Bound states of a waveguide link with two leads

· · · · · A ·
· · B · C D E
F G H I J · ·
· · K L · · ·
· M N O · · ·
P Q · ↓ · · ·
· ↓ · · · · ·

A to Q are unit squares. Each arrow continues its row or column to infinity. With hard walls, bound the eigenvalues λₙ of −∇² below the continuum.

Bounds are rounded outwards (lower ones down, upper ones up). Gaps and binding energies come from the printed numbers.

The leads are 1 wide, so the continuum's edge is π² = 9.869604. Cutting off the leads and separating these pieces, with Neumann conditions on all sides that aren't entirely wall, can only lower any level that lies below the edge:

piece | size | hard on | levels/π²
AD, CJ | 1×2 | bottom, top | 0 + (1/2)² = 1/4; too high: 0 + 1 = 1
B | 1×1 | left, right, top | too high: 1 + (1/2)² = 5/4
E | 1×1 | right, bottom, top | too high: (1/2)² + 1 = 5/4
FG | 2×1 | left, bottom, top | too high: (1/4)² + 1 = 17/16
HI | 2×1 | no side | 0 + 0 = 0; (1/2)² + 0 = 1/4; too high: 0 + 1 = 1
KL, PQ | 2×1 | left, right | (1/2)² + 0 = 1/4; too high: 1 + 0 = 1
MNO | 3×1 | left, right | (1/3)² + 0 = 1/9; (2/3)² + 0 = 4/9; too high: 1 + 0 = 1

With eight values below 1, at most eight levels lie there. Hard walls around HIKLNO (2×3, with 13/36 and 25/36) prove at least two.

Cut each lead off. A hard wall at the cut raises the levels. A Robin wall with the coefficient κ = √(t − ε), where t is that lead's threshold, can only lower any level that lies below the energy ε. With ε at the edge, finite elements (Lehmann–Goerisch from below, Ritz from above) bracket the count:

lead kept, in widths | Robin levels ≥ | hard levels ≤ | count | time
0 | 3.106, 5.326, 6.906, 7.567, 8.316, 9.043, 9.552, 10.82 | 3.220, 5.757, 7.570, 8.217, 8.718, 9.799, 10.91 | 6 to 7 | 0.8 s
1/2 | 3.168, 5.538, 7.530, 7.573, 8.356, 9.255, 9.606, 10.77 | 3.177, 5.585, 7.569, 7.846, 8.410, 9.528, 10.10 | 6 to 7 | 0.8 s
3/2 | 3.172, 5.561, 7.566, 7.676, 8.373, 9.347, 9.647, 10.49 | 3.173, 5.563, 7.568, 7.693, 8.379, 9.413, 9.773, 10.86 | 7 | 0.9 s

Putting ε at each level gives the lower bounds below, and trial tails that decay at the rate κ give the upper ones. Binding is the edge minus the upper bound.

n | κ | lower | upper | binding/edge | gap/binding
1 | 2.587 | 3.17244 | 3.17247 | 67.9% | 0.00045%
2 | 2.075 | 5.56171 | 5.56179 | 43.6% | 0.0019%
3 | 1.517 | 7.56659 | 7.56714 | 23.3% | 0.024%
4 | 1.477 | 7.68402 | 7.68469 | 22.1% | 0.031%
5 | 1.221 | 8.37563 | 8.37600 | 15.1% | 0.025%
6 | 0.7006 | 9.37823 | 9.37847 | 4.98% | 0.049%
7 | 0.4273 | 9.68651 | 9.68690 | 1.85% | 0.21%

So exactly seven levels lie below the edge. The maps give the trial probabilities in percent (uncertified), with the sign of ψ, or ± where both signs matter.

n = 1, with under 1% in the leads:
 ·  ·  ·  ·  · <1  ·
 ·  · <1  · <1 <1 <1
<1  1 15 12 <1  ·  ·
 ·  · 27 26  ·  ·  ·
 · <1 10  9  ·  ·  ·
<1 <1  ·  ·  ·  ·  ·

n = 2, with 1% in the leads:
  ·   ·   ·   ·   ·  <1   ·
  ·   ·  +2   ·  <1  <1  <1
 <1  +2 +26 +14  +1   ·   ·
  ·   ·  ±7  ±6   ·   ·   ·
  ·  −2 −20 −19   ·   ·   ·
 <1  <1   ·   ·   ·   ·   ·

n = 3, with under 1% in the leads:
  ·   ·   ·   ·   ·  +7   ·
  ·   ·  −1   · +24 +40  +4
 <1  −1  −4  +4 +12   ·   ·
  ·   ·  −1  +1   ·   ·   ·
  ·  <1  <1  <1   ·   ·   ·
 <1  −1   ·   ·   ·   ·   ·

n = 4, with 8% in the leads (rounding makes the sum 99%):
  ·   ·   ·   ·   ·  <1   ·
  ·   ·  <1   ·  +1  +2  <1
 <1  <1  +2  <1  <1   ·   ·
  ·   ·  <1  −2   ·   ·   ·
  · +20  +4  −1   ·   ·   ·
 +9 +50   ·   ·   ·   ·   ·

n = 5, with 1% in the leads:
  ·   ·   ·   ·   ·  +3   ·
  ·   ·  +4   ·  ±1 +12  +2
 +1  +8 +23 −17  −6   ·   ·
  ·   ·  ±2 −11   ·   ·   ·
  ·  <1  +3  +1   ·   ·   ·
 −1  −4   ·   ·   ·   ·   ·

n = 6, with 13% in the leads (rounding makes the sum 98%):
  ·   ·   ·   ·   ·  −2   ·
  ·   ·  +2   ·  +4  −7  −2
 <1  +2  ±6  +7 +15   ·   ·
  ·   · −12  −6   ·   ·   ·
  ·  <1  +3 +17   ·   ·   ·
 <1  <1   ·   ·   ·   ·   ·

n = 7, with 25% in the leads:
  ·   ·   ·   ·   ·  −1   ·
  ·   ·  <1   ·  +3  −3  −1
 <1  <1  <1  +1  +6   ·   ·
  ·   ·  +4  −5   ·   ·   ·
  · +11 +18 −13   ·   ·   ·
 −2  −7   ·   ·   ·   ·   ·